Casimir bounds for Ni₆Cu₄ as a 10-site fragment of the face-centred cubic lattice

Sites 1, 2, 5, 6, 9, 10 are Ni²⁺ (s = 1); sites 3, 4, 7, 8 are Cu²⁺ (s = 1/2). H = Σ J Sᵢ·Sⱼ over 15 bonds (model values, cm⁻¹):
J = 60 on 1–4, 2–7, 3–4, 3–7, 3–8, 4–5, 4–8, 4–9, 6–7, 7–8, 7–10
J = 12 on 1–5, 2–6, 5–9, 6–10
Bound E₀, the lowest of its 11,664 energies, by splitting H into solvable pieces.

Bounds are rounded outwards (lower ones down, upper ones up). Gaps, the slack and its shares come from the printed numbers.

If H is a sum of pieces, E₀ is at least the sum of their lowest eigenvalues. S(A) sums the spins on the sites A, so S(A)² = Σ s(s+1) + 2Σ Sᵢ·Sⱼ. Two such spins of sizes a and b, coupled to c (written a ⊗ b → c), have S(A)·S(B) = [c(c+1) − a(a+1) − b(b+1)]/2. Images are under the 16 symmetries generated by (2 10), (3 8) and (1 2)(4 7)(5 6)(9 10).

Minimizing each bond, E₀ ≥ −6×60×(1/2)×(1 + 1) − 4×12×1×(1 + 1) − 5×60×(1/2)×(1/2 + 1) = −681. That would need S₄·S(1,3,5,8,9) = −3×1 − 2×0.75 = −4.5, below its minimum −2.5.

A star is a site with some of its neighbours. A linear program shares the couplings among stars:
  60 S₄·S(1,3,5,8,9) ≥ −60×(1/2)×(4 + 1) = −150; likewise S₇·S(2,3,6,8,10)
  12 S₅·S(1,9) ≥ −12×1×(2 + 1) = −36; likewise S₆·S(2,10)
  60 S₃·S₈ ≥ −60×(1/2)×(1/2 + 1) = −45
So E₀ ≥ −2×150 − 2×36 − 45 = −417. No weights do better: ⟨Sᵢ·Sⱼ⟩ = −0.75 on 1–4, 2–7, 3–8, 4–9, 7–10; −1.5 on 1–5, 2–6, 5–9, 6–10; −0.25 on 3–4, 3–7, 4–8, 7–8; −0.5 on 4–5, 6–7 obeys all such inequalities at this energy. But it makes S(1,4,5)² = 4.75 + 2×(−0.75 − 1.5 − 0.5) = −0.75, below its minimum 0.75.

Adding triangles:
  18 S₄·S(1,3,5,9) ≥ −18×(1/2)×(7/2 + 1) = −40.5; likewise S₄·S(1,5,8,9), S₇·S(2,3,6,10) and S₇·S(2,6,8,10)
  12 S₄·S(1,3,8,9) ≥ −12×(1/2)×(3 + 1) = −24; likewise S₇·S(2,3,8,10)
  6 S(1,4,5)² ≥ 6×(1/2)×(3/2) = 4.5; likewise S(2,6,7)², S(4,5,9)² and S(6,7,10)²
  15 S(3,4,8)² ≥ 15×(1/2)×(3/2) = 11.25; likewise S(3,7,8)²
Pairs in several pieces get their full J: 2×18 + 2×12 = 60 on 1–4, 4–5; 30 + 18 + 12 = 60 on 3–4; 2×30 = 60 on 3–8 (and pairs equivalent by symmetry). Subtract the squares' s(s+1) terms, 114×0.75 + 48×2 = 181.5. So E₀ ≥ −4×40.5 − 2×24 + 4×4.5 + 2×11.25 − 181.5 = −351. Bicliques such as S(1,9)·S(4,5) gain nothing.

S(A)², S(B)² and S(A)·S(B) commute, so mixed pieces are solvable too, bonded or not:
  −4.6 S(3,8)·S(1,2,9,10) + 9.2 S(3,8)² is least at 1 ⊗ 4 → 5: −4.6×4 + 9.2×2 = 0
  −0.8 S(3,8)·S(1,4,5,9) + 0.3 S(3,8)² + 0.2 S(1,4,5,9)² is least at 1 ⊗ 3/2 → 5/2: −0.8×1.5 + 0.3×2 + 0.2×3.75 = 0.15 [2 images]
  59.6 S₄·S(1,3,5,8,9) + 5 S(1,3,5,8,9)² is least at 1/2 ⊗ 2 → 3/2: 59.6×(−1.5) + 5×6 = −59.4 [2 images]
  −4.6 S(1,5)·S(3,8) + 0.8 S(1,5)² + 2.2 S(3,8)² is least at 2 ⊗ 1 → 3: −4.6×2 + 0.8×6 + 2.2×2 = 0 [4 images]
  0.6 S(3,4,8)² ≥ 0.6×(1/2)×(3/2) = 0.45; likewise S(3,7,8)²
  −10.4 S₁·S₉ ≥ −10.4×1×1 = −10.4; likewise S₂·S₁₀
  0.4 S₃·S₈ ≥ −0.4×(1/2)×(1/2 + 1) = −0.3
Pairs in several pieces get their full J: 10 − 0.8 − 2×4.6 = 0 on 1–3, 3–5; 59.6 + 0.4 = 60 on 1–4, 4–5; 10 + 1.6 + 0.4 = 12 on 1–5; 10 + 0.4 − 10.4 = 0 on 1–9; 59.6 + 1.2 − 0.8 = 60 on 3–4; 18.4 + 2×10 + 4×4.4 + 2×1.2 + 2×0.6 + 0.4 = 60 on 3–8 (and pairs equivalent by symmetry). Subtract the squares' s(s+1) terms, 61.2×0.75 + 37.6×2 = 121.1. So E₀ ≥ 2×0.15 − 2×59.4 + 2×0.45 − 2×10.4 − 0.3 − 121.1 = −259.8.

Any state's mean energy bounds E₀ from above. A collinear state with 4, 7 down frustrates 1–5, 2–6, 3–8, 5–9, 6–10 and gives −6×30 − 4×15 + 4×12 + 15 = −177. In a coupled state Sᵢ acts as gᵢS(A) (projection theorem), with g = 1 at first. Joining A to B adds the energy K times the product S(A)·S(B), where K = Σ J gᵢgⱼ over the bonds between them:
  Align S(1,9) to 2: g = 1/2.
  Align S(2,10) to 2: g = 1/2.
  S(1,9) with S₅, 2 ⊗ 1 → 2: product (6 − 6 − 2)/2 = −1, K = 2×12×(1/2) = 12, energy −12; g scales by (6 − 1)/6 = 5/6 and 1/6.
  S(1,5,9) with S₄, 2 ⊗ 1/2 → 3/2: product (3.75 − 6 − 0.75)/2 = −1.5, K = 2×60×(5/12) + 60×(1/6) = 60, energy −90; g scales by (6 − 1.5)/3.75 = 6/5 and −1/5.
  S(2,10) with S₆, 2 ⊗ 1 → 2: product (6 − 6 − 2)/2 = −1, K = 2×12×(1/2) = 12, energy −12; g scales by (6 − 1)/6 = 5/6 and 1/6.
  S₃ with S₈, 1/2 ⊗ 1/2 → 0: product (0 − 0.75 − 0.75)/2 = −0.75, K = 60, energy −45.
  S(2,6,10) with S₇, 2 ⊗ 1/2 → 3/2: product (3.75 − 6 − 0.75)/2 = −1.5, K = 2×60×(5/12) + 60×(1/6) = 60, energy −90; g scales by (6 − 1.5)/3.75 = 6/5 and −1/5.
  S(1,4,5,9) with S(2,6,7,10), 3/2 ⊗ 3/2 → 0: product (0 − 3.75 − 3.75)/2 = −3.75, K = 0, energy 0.
So E₀ ≤ −2×12 − 2×90 − 45 = −249, with S = 0.

method | certified E₀ | relative gap to −249.00
15 bonds | ≥ −681.00 | 173%
+ 72 stars | ≥ −417.00 | 67%
+ 6 triangles | ≥ −351.00 | 41%
+ 3 bicliques | ≥ −351.00 | 41%
14 pieces as above | ≥ −259.80 | 4.3%
best mixed pieces found (0.4 s) | ≥ −259.25 | 4.1%
SDP, ⟨O†O⟩ ≥ 0 for O linear in the spins (14 moments, <0.1 s) | ≥ −479.91 | 93%
SDP, O quadratic (169 moments, 0.1 s) | ≥ −254.24 | 2.1%
collinear | ≤ −177.00 | 29%
coupled | ≤ −249.00 | 0
diagonalization (blocks ≤ 530, 0.1 s) | −249.0001 to −248.9999 | <0.001%

Uncertified ⟨Sᵢ·Sⱼ⟩, averaged over images, in one of the degenerate ground states (coupled state in brackets): −0.625 (−0.625) on 1–4, −0.500 (−0.500) on 1–5, 0.000 (0.000) on 3–4, −0.750 (−0.750) on 3–8, −0.250 (−0.250) on 4–5. The last split's slack, −249 + 259.8 = 10.8, divides among its pieces by how far their means in that state (from unrounded correlations) exceed their minima:
piece | mean | minimum | share with images
−4.6 S(1,5)·S(3,8) + 0.8 S(1,5)² + 2.2 S(3,8)² | 2.4 | 0 | 89%
−0.8 S(3,8)·S(1,4,5,9) + 0.3 S(3,8)² + 0.2 S(1,4,5,9)² | 0.75 | 0.15 | 11%
−4.6 S(3,8)·S(1,2,9,10) + 9.2 S(3,8)² | 0 | 0 | 0%
59.6 S₄·S(1,3,5,8,9) + 5 S(1,3,5,8,9)² | −59.4 | −59.4 | 0%
0.6 S(3,4,8)² | 0.45 | 0.45 | 0%
−10.4 S₁·S₉ | −10.4 | −10.4 | 0%
0.4 S₃·S₈ | −0.3 | −0.3 | 0%